A particle in a floor plan of 13 rectangles

A · · · ·
B · C D ·
E F G H I
J K L M ·

The columns are 2, 4, 1, 2 and 3 wide, and the rows, from the top, 1, 4, 2 and 4 high. Bound the lowest eigenvalue λ of the continuum −∇² in the lettered region, with ψ = 0 on its walls. How much does λ rise when one rectangle is removed?

Bounds, including those on each rise, are rounded outwards (lower ones down, upper ones up). Gaps and rises come from the printed bounds.

Enlarging the region lowers λ, so the enclosing 12×11 box gives λ ≥ π²(1/144 + 1/121) ≥ 0.1501. Rounding it into a disc of the same area 82 also lowers it (Faber–Krahn), so λ ≥ 2.4048²π/82 ≥ 0.2215. Along a wall-to-wall chord of length ℓ, the kinetic energy is at least π²/ℓ² per unit probability. Summed over the axis-parallel chords through a point, 1/ℓ² is 1/144 + 1/121 = 265/17424 in E; 1/144 + 1/100 = 61/3600 in G and H; 1/121 + 1/81 = 202/9801 in J; 1/100 + 1/81 = 181/8100 in L and M; 1/144 + 1/36 = 5/144 in F; 1/81 + 1/36 = 13/324 in K; and no less in A, B, C, D and I. So λ ≥ 265π²/17424 ≥ 0.1501.

The inscribed 9×6 rectangle EFGHJKLM gives λ ≤ 13π²/324 ≤ 0.3961. A better trial state mixes the normalized ground states of three rectangles, each extended by zero: u₁ on EFGHJKLM (9×6, level 0.3961), u₂ on CDGHLM (3×10, level 1.196) and u₃ on ABEJ (2×11, level 2.549). Where they overlap, (∫uᵢuⱼ, ∫∇uᵢ·∇uⱼ) is (0.262, 0.0579) for u₁u₂; (0.134, 0.0274) for u₁u₃. These are rounded to the safe side, and ψ = 50u₁ + 3u₂ + u₃ has ∫ψ² ≥ 2602 and ∫|∇ψ|² ≤ 1023.673, so λ ≤ 0.3935.

Hersch's method gives each shared edge its own number p, and adds p∫ψ² over that edge to the energy on one side and −p∫ψ² on the other, which changes nothing in total. Each rectangle then separates into intervals with these Robin coefficients at their ends (∞ at walls), and λ is at least the lowest rectangle's level. The table gives each interval's two coefficients and its ground state, with rounded constants and coordinates measured within the rectangle, and adds up the exact levels, each rounded down.

rectangle | x ends: ground state | y ends: ground state | level ≥
A | (∞, ∞): sin(πx/2) | (−1.616, ∞): sinh(1.45(1−y)) | 2.4674 − 2.0916 = 0.3758
B | (∞, ∞): sin(πx/2) | (−1.447, 1.616): sinh(1.45(4−y) + 1.4) | 2.4674 − 2.0939 = 0.3735
C | (∞, −0.285): sin(1.36x) | (−1.22, ∞): sinh(1.22(4−y)) | 1.8631 − 1.4881 = 0.3750
D | (0.285, ∞): sin(0.934(2−x)) | (−0.71, ∞): sinh(0.705(4−y)) | 0.8715 − 0.4970 = 0.3745
E | (∞, −0.298): sin(0.529x) | (−0.285, 1.447): sin(0.306(2−y) + 0.21) | 0.2796 + 0.0939 = 0.3735
F | (0.298, −0.007): cos(0.224x − 0.93) | (−0.263, ∞): sin(0.569(2−y)) | 0.0501 + 0.3236 = 0.3737
G | (0.007, 0.213): cos(0.454x − 0.015) | (−0.186, 1.22): sin(0.410(2−y) + 0.32) | 0.2061 + 0.1684 = 0.3745
H | (−0.213, 1.447): sin(0.407(2−x) + 0.27) | (−0.04, 0.71): sin(0.456(2−y) + 0.57) | 0.1658 + 0.2080 = 0.3738
I | (−1.447, ∞): sinh(1.45(3−x)) | (∞, ∞): sin(πy/2) | −2.0924 + 2.4674 = 0.3750
J | (∞, −0.428): sin(0.324x) | (∞, 0.285): sin(0.518y) | 0.1049 + 0.2687 = 0.3736
K | (0.428, 0.154): cos(0.335x − 0.91) | (∞, 0.263): sin(0.511y) | 0.1119 + 0.2615 = 0.3734
L | (−0.154, 0.358): cos(0.373x + 0.39) | (∞, 0.186): sin(0.484y) | 0.1393 + 0.2346 = 0.3739
M | (−0.358, ∞): sin(0.449(2−x)) | (∞, 0.04): sin(0.417y) | 0.2012 + 0.1735 = 0.3747

Hence λ ≥ 0.3734, set by K. Subdividing tightens this. Each row below uses the optimal p on its grid for the lower bound, and Rayleigh–Ritz with piecewise biquadratic functions for the upper one. Graded parts grow as 1:3:5:… from both ends.

parts per side | numbers p | functions | lower | upper | gap/upper | time
1 | 16 | 33 | 0.3737 | 0.3859 | 3.2% | 7 ms
2 equal | 84 | 169 | 0.3768 | 0.3827 | 1.5% | 20 ms
4 equal | 376 | 753 | 0.3793 | 0.3820 | 0.71% | 40 ms
8 equal | 1584 | 3169 | 0.3805 | 0.3818 | 0.34% | 0.1 s
8 graded | 1584 | 3169 | 0.38108 | 0.38163 | 0.14% | 0.1 s
16 graded | 6496 | 12993 | 0.38144 | 0.38160 | 0.042% | 0.7 s

The certificate's 0.3734 closes 95% of the gap between Faber–Krahn's 0.2215 and the upper bound 0.38160.

Removing a rectangle can only raise λ. The same method encloses the new level, here for seven of the rectangles, favouring the well-occupied ones, beside the (uncertified) probability that each held before. Rises are measured from [0.38144, 0.38160].

removed | probability | lower | upper | rise
C | 0.1% | 0.3900 | 0.3902 | 2.2% to 2.3%
E, which cuts off AB | 1.3% | 0.4176 | 0.4184 | 9.4% to 9.7%
F | 14% | 0.6870 | 0.6882 | 80% to 81%
G | 3.8% | 0.4742 | 0.4752 | 24% to 25%
K | 55% | 0.9709 | 0.9745 | 154% to 156%
L | 11% | 0.5366 | 0.5370 | 40% to 41%
M | 6.0% | 0.4667 | 0.4670 | 22% to 23%